A Landau-level droplet of ten bosons at L = 32 with contact repulsion: bounds from smaller clusters

Ten bosons in the plane are restricted to one Landau level, with orbitals of angular momentum 0, 1, 2, … and total angular momentum L = 32, which leaves 5,013 states. A pair of relative angular momentum m (even) has the energy V_m = 1 at m = 0 and 0 beyond. Bound the least interaction energy E.

Bounds are rounded outwards (lower ones down, upper ones up), the certificate's constant down, and the first term of each S(x) up. Gaps come from the printed numbers.

The energy is Σ V_m n_m, where n_m ≥ 0 is the mean number of pairs with that m, so conditions on the n_m bound it from below. The m of the 45 pairs sum to 10/2 times the part of L that isn't in the centre of mass, so Σ m n_m ≤ 10·32/2 = 160, a mean m ≤ 32/9. That allows n₂ = 45, so it gives only E ≥ 0.

The guiding-centre structure factor at wave number √x is a mean square. Averaged over directions, that says S(x) = 5 exp(x/2) + Σ n_m L_m(x) ≥ 0, with Laguerre's L_m. With the first term rounded up, that optimum has S(1.5) ≈ 10.59 + 45·(−0.875) ≈ −28.8. Imposing it at 19 points up to x = 5 gives 4.52, at n₀ ≈ 4.52, n₂ ≈ 25.32, n₆ ≈ 5.96 and n₈ ≈ 9.20 (rounded afterwards). The rounded certificate is V_m ≥ 0.4318 − 0.0595 m + 0.491 L_m(1) + 0.0772 L_m(2.5) for m = 0, 2, …, 32, so E ≥ 45·0.4318 − 0.0595·160 − 0.491·8.25 − 0.0772·17.46 ≥ 4.51. The unrounded certificate, which isn't printed, proves the stronger 4.52.

Clusters give another bound. Let e_k(M) be the least energy of k particles with angular momentum M. Any k of the ten have the same energy per pair as the whole, and a mean internal M ≤ 32(k − 1)/9, so the lower convex hull of e_k over all M ≤ 32 bounds that energy. Only M near the mean are listed, but the hull also takes in the others, bounded by diagonalization or by the hull for k − 1.
k = 3, mean M ≤ 64/9: the bound on e₃(6) is already 0, so there is no gain.
k = 4, mean M ≤ 32/3: for M = 6 to 15, e₄ ≥ 1.3818, 1.3749, 0.6635, 0.6635, 0.6635, 0.6635, 0, 0, 0, 0. The hull rests on M = 8 and 12, so E ≥ (45/6)·[(1/3)·0.6635 + (2/3)·0] ≥ 1.65.
k = 5, mean M ≤ 128/9: for M = 10 to 19, e₅ ≥ 1.8005, 1.8005, 1.2296, 1.2296, 1.2296, 0.6294, 0.6294, 0.6294, 0.6294, 0.6294. The hull rests on M = 12 and 15, so E ≥ (45/10)·[(7/27)·1.2296 + (20/27)·0.6294] ≥ 3.53.
k = 6, mean M ≤ 160/9: for M = 13 to 22, e₆ ≥ 3.1281, 2.6938, 2.1429, 2.1429, 2.1429, 1.7095, 1.7095, 1.1409, 1.1409, 1.1409. The hull rests on M = 15 and 20, so E ≥ (45/15)·[(4/9)·2.1429 + (5/9)·1.1409] ≥ 4.75.

From above, the best single configuration, in the orbitals 0² 4⁸ (exponents are occupations), has n₀, n₂, …, n₁₄ ≈ 10.66, 16.38, 5.94, 4.38, 7.66, 0, 0, 0 and, from all its unrounded n_m, E ≤ 10.66. Diagonalization gives 7.05, 19.27, 4.91, 7.23, 4.55, 1.20, 0.62, 0.14 and E ≤ 7.05.
bound | largest matrix | E ≥ | gap/7.05 | time
pairs | 1 | 0.00 | 100% | –
pairs and S(x) | 1 | 4.52 | 36% | 10 ms
k = 3 | 19 | 0.00 | 100% | 20 ms
k = 4 | 54 | 1.65 | 77% | 20 ms
k = 5 | 164 | 3.53 | 50% | 50 ms
k = 6 | 612 | 4.75 | 33% | 0.4 s

For L = 29 to 34, the best of these methods, rerun at each L (reaching k = 7, 6, 6, 6, 6 and 6, with clusters capped at 1,600 states), put E in [6.66, 8.32], [5.42, 7.90], [5.09, 7.67], [4.75, 7.05], [4.42, 7.02], [4.09, 6.68].